Ground-state phase diagram of the hard-core lattice gas on the centred square lattice

The infinite centred square lattice consists of the integer points (x, y), of type A where x + y is even and B where it is odd, with metric R² = x² + y². Each site has an occupation n = 0 or 1, and H = Σ V nᵢnⱼ − Σ μ nᵢ, counting each pair once, with couplings labelled by symmetry class. No two particles may form a pair of class 1.

class | R² | example | pairs per site
1 | 1 | (0,0) to (1,0), A–B | 2
2 | 2 | (0,0) to (1,1), A–A | 1
3 | 4 | (0,0) to (2,0), A–A | 1

Bound the ground-state energy per site, E₀, for all real V₂, V₃, μ_A and μ_B.

With spatial averages θ = ⟨n⟩ and P = ⟨nᵢnⱼ⟩, the energy per site is E = −(1/2)μ_A θ_A − (1/2)μ_B θ_B + V₂P₂ + V₃P₃. An inequality that holds in every state of a small cluster can be averaged over all the cluster's symmetry images. That makes it a linear constraint on these moments in any configuration, periodic or not. Below, a, b, c, … are the values on a cluster's sites, in order, and brackets give the classes of their pairs.

On the pair a (0,0), b (2,0) [types AA; in class 3], L₁ = ⟨b(1−a)⟩ = θ_A − P₃ ≥ 0.
On the right triangle a (0,0), b (2,0), c (1,1) [types AAA; ac, bc in class 2; ab in 3], the integer N = a+b−c has ⟨N⟩ = θ_A and ⟨N²⟩ = 3θ_A − 4P₂ + 2P₃, so N(N−1) ≥ 0 gives L₂ = θ_A − 2P₂ + P₃ ≥ 0.
On (0,0), (1,0), (2,0) [types ABA; ab, bc excluded; ac in 3], (a+b+c−1)(a+b+c−2) ≥ 0 gives L₃ = 1 − 2θ_A − θ_B + P₃ ≥ 0.
On (0,0), (1,0), (1,1) [types ABA; ab, bc excluded; ac in 2], (a+b+c−1)(a+b+c−2) ≥ 0 gives L₄ = 1 − 2θ_A − θ_B + P₂ ≥ 0.
On the centred square a (1,−1), b (0,0), c (1,0), d (2,0), e (1,1) [types AABAA; ac, bc, cd, ce excluded; ab, ad, be, de in 2; ae, bd in 3], N = a+b+c+d+e has ⟨N⟩ = 4θ_A + θ_B and ⟨N²⟩ = 4θ_A + θ_B + 8P₂ + 4P₃, so (N−1)(N−2) ≥ 0 gives L₅ = 1 − 4θ_A − θ_B + 4P₂ + 2P₃ ≥ 0.
On the sites of L₅, N = a+b+2c+d+e has ⟨N⟩ = 4θ_A + 2θ_B and ⟨N²⟩ = 4θ_A + 4θ_B + 8P₂ + 4P₃, so (N−2)(N−3) ≥ 0 gives L₆ = 3 − 8θ_A − 3θ_B + 4P₂ + 2P₃ ≥ 0.

These, with the obvious θ_B ≥ 0, P₂ ≥ 0 and P₃ ≥ 0, enclose a polytope with 7 vertices. As E is linear, its least value at a vertex bounds E₀ from below.

vertex | k with Lₖ = 0 | θ_A | θ_B | P₂ | P₃ | E
I | 1, 2, 3, 4 | 1 | 0 | 1 | 1 | (2V₂ + 2V₃ − μ_A)/2
II | 1, 2, 3, 4, 5, 6 | 0 | 1 | 0 | 0 | −μ_B/2
III | 1, 2 | 0 | 0 | 0 | 0 | 0
IV | 2, 3, 5, 6 | 1/2 | 0 | 1/4 | 0 | (V₂ − μ_A)/4
V | 1, 4, 5, 6 | 1/2 | 0 | 0 | 1/2 | (2V₃ − μ_A)/4
VI | 3, 4, 6 | 3/4 | 0 | 1/2 | 1/2 | (4V₂ + 4V₃ − 3μ_A)/8
VII | 5 | 1/4 | 0 | 0 | 0 | −μ_A/8

Periodic structures realize these:
I: particles on type A and vacancies on type B.
II: vacancies on type A and particles on type B.
III: the empty lattice.
IV: particles only where x − y ≡ 0 mod 4 (4-site cell).
V: particles only at (0,0), with periods (2,0), (0,2) (4-site √2×√2 cell).
VI: particles only at (0,0), (1,1), (1,3), with periods (2,2), (2,−2) (8-site 2×2 cell).
VII: particles only at (0,0), with periods (2,2), (2,−2) (8-site 2×2 cell).

As all 7 are realized, the bound is always exact. A realized vertex is a ground state wherever no adjacent vertex (in brackets) is lower, for example:
V: 4V₂ + 2V₃ ≥ μ_A (I), μ_A ≥ 2V₃ + 2μ_B (II), μ_A ≥ 2V₃ (III), V₂ ≥ 2V₃ (IV), 4V₂ ≥ μ_A (VI), μ_A ≥ 4V₃ (VII).
VI: 4V₂ + 4V₃ ≥ μ_A (I), 3μ_A ≥ 4V₂ + 4V₃ + 4μ_B (II), μ_A ≥ 2V₂ + 4V₃ (IV), μ_A ≥ 4V₂ (V).
VII: μ_A ≥ 4μ_B (II), μ_A ≥ 0 (III), 2V₂ ≥ μ_A (IV), 4V₃ ≥ μ_A (V).

The last table starts from the box in which each moment has its own range, and admits the Lₖ by cluster size. It counts the region's vertices and those that a structure realizes. The searches whose results were kept took 0.01 s, with candidate clusters and inequalities already listed.

inequalities | vertices | realized | relative volume
none | 16 | 3 | 76.8
up to 2 sites | 12 | 3 | 38.4
up to 3 sites | 6 | 5 | 1.20
up to 5 sites | 7 | 7 | 1.00